Barta bounds for the even (2,3) level of charges 1 and 1 in a plane at R = 6

An electron in ℝ² has H = −½Δ − 1/r_A − 1/r_B in atomic units, with A and B fixed 6 apart. With ξ = (r_A+r_B)/6 and η = (r_B−r_A)/6, the even (2,3) state is f(ξ)g(η), where f has 2 nodes and g has 3 nodes. We enclose its energy E without any integral.

Bounds are rounded outwards (lower ones down, upper ones up). Gaps come from the printed bounds.

For E = −(1/18)p², 2r_Ar_B(H−E) acts on fg as the sum of
X = −(ξ²−1)∂² − ξ∂ + p²(ξ²−1) − 12ξ and Y = −(1−η²)∂² + η∂ + p²(1−η²).
X's third eigenvalue α and Y's fourth β grow with p and cancel at this level, so α + β ≥ 0 at some p proves E ≥ −(1/18)p². Barta's inequality, applied between the nodes, keeps them within the ranges of Xf/f and Yg/g for trial functions with the right numbers of nodes. These ratios have poles unless Xf and Yg vanish at the nodes.

From below, take p = 1.25, t = (ξ−1)/(ξ+1) in [0,1), and f = (ξ+1)^(4.3) e^(−1.25ξ)h(t). Then Xf/f has the term (2.5×4.8 − 12)ξ = 0, and the rest is −12.9 − 16.34t − [t(1−t)²h″ + (0.5 + 1.6t − 7.1t²)h′]/h. Put h = (t−0.1924)(t−0.5479)exp(∫v dt) with v ≈ 0.6871 − 0.2378t, which makes Xf vanish at 0.1924 and 0.5479. That makes the rest
−9.7322 − 0.4680t + 1.7556t² − 1.6815t³ + 0.4398t⁴ − 0.0565t⁵,
whose turning and end values are −9.7322 at t = 0, −9.7690 at 0.17, −9.6792 at 0.74 and −9.7428 at 1. So α ≥ −9.769.
Put g = η(η+0.876)(η−0.876)exp(∫v dη) with v = ℓ + η(η+0.876)(η−0.876)(−0.004), where ℓ ≈ 0.1947η has the least degree that makes Yg vanish at −0.876, 0 and 0.876. Then Yg/g = 1.5625 − 1.5625η² − (1−η²)(0.1977 + 0.0271η² − 0.0016η⁴ + (2×10⁻⁵)η⁶) + η(0.1977η − 0.004η³) − (−8.4234 − 1.1982η² + 0.024η⁴), the last bracket coming from differentiating the factor η(η+0.876)(η−0.876). That is
9.7881 + 0.0041η² + 0.0007η⁴ − 0.0016η⁶ + (2×10⁻⁵)η⁸,
which runs from 9.7881 at η = 0 to 9.7913 at ±1. So β ≥ 9.788, α + β ≥ 0.019, and E ≥ −(1/18)(1.25)² ≥ −0.08681. Here and below, coefficients are shown rounded, but each step and value uses the exact ones.

From above, take p = 1.245, and f = (ξ+1)^(4.319) e^(−1.245ξ)h(t). Then Xf/f has the term (2.49×4.819 − 12)ξ ≤ −0.00069, and the rest is −12.9138 − 16.4943t − [t(1−t)²h″ + (0.5 + 1.658t − 7.138t²)h′]/h. Put h = (t−0.1961)(t−0.5505)exp(∫v dt) with v ≈ 0.7031 − 0.2749t, which makes Xf vanish at 0.1961 and 0.5505. That makes the rest
−9.8074 − 0.4246t + 1.6988t² − 1.9309t³ + 0.5377t⁴ − 0.0756t⁵,
whose turning and end values are −9.8074 at t = 0, −9.8395 at 0.17, −9.8028 at 0.56 and −10.0019 at 1. Adding the ξ term's −0.00069, α ≤ −9.803.
Put g = η(η+0.876)(η−0.876)exp(∫v dη) with v = ℓ + η(η+0.876)(η−0.876)(−0.004), where ℓ ≈ 0.1947η has the least degree that makes Yg vanish at −0.876, 0 and 0.876. Then Yg/g = 1.5500 − 1.5500η² − (1−η²)(0.1977 + 0.0271η² − 0.0016η⁴ + (2×10⁻⁵)η⁶) + η(0.1977η − 0.004η³) − (−8.4234 − 1.1982η² + 0.024η⁴)
= 9.7756 + 0.0166η² + 0.0007η⁴ − 0.0016η⁶ + (2×10⁻⁵)η⁸,
which runs from 9.7756 at η = 0 to 9.7913 at ±1. So β ≤ 9.792, α + β ≤ −0.011, and E ≤ −(1/18)(1.245)² ≤ −0.08611.

At p = 1.25, α's floor −9.769 becomes −10.25 with the node 0.1924 at 0.1824, −11.83 with the node 0.1924 at 0.2024, −15.60 with the node 0.5479 at 0.5379 and −10.66 with the node 0.5479 at 0.5579. At p = 1.25, β's floor 9.788 becomes 6.66 with the node ±0.876 at ±0.826, 4.27 with the node ±0.876 at ±0.926 and 9.785 without the coefficient −0.004. Without (ξ+1)^(4.3), Xf/f would fall like −10.75ξ and give no bound.

Tuning p, the nodes and the polynomials in the two exponents, of the listed degrees in t and η, gives these bounds on E. It starts from a fit to the finite-difference results below. The slack is how far the floors lie under α and β at the true p.
degrees | lower | upper | gap/(−E) | slack under α, β | time
2, 2 | −0.08668 | −0.08624 | 0.51% | 0.04, 0.004 | 70 ms
2, 4 | −0.08664 | −0.08628 | 0.42% | 0.04, 2×10⁻⁵ | 80 ms
3, 6 | −0.086382 | −0.086348 | 0.039% | 0.002, <10⁻⁶ | 90 ms
3, 8 | −0.086382 | −0.086348 | 0.039% | 0.002, <10⁻⁶ | 90 ms
4, 10 | −0.0863719 | −0.0863679 | 0.0046% | 0.0004, <10⁻⁶ | 90 ms
5, 14 | −0.08636932 | −0.08636888 | 0.00051% | 1×10⁻⁵, <10⁻⁶ | 0.3 s
6, 18 | −0.086369252 | −0.086369215 | 4.3×10⁻⁵% | 3×10⁻⁶, <10⁻⁶ | 0.3 s

Finite differences, uncertified, give E ≈ −0.0863692 and α = −β ≈ −9.786, with f vanishing at t ≈ 0.195 and 0.549 and g vanishing at η ≈ ±0.876.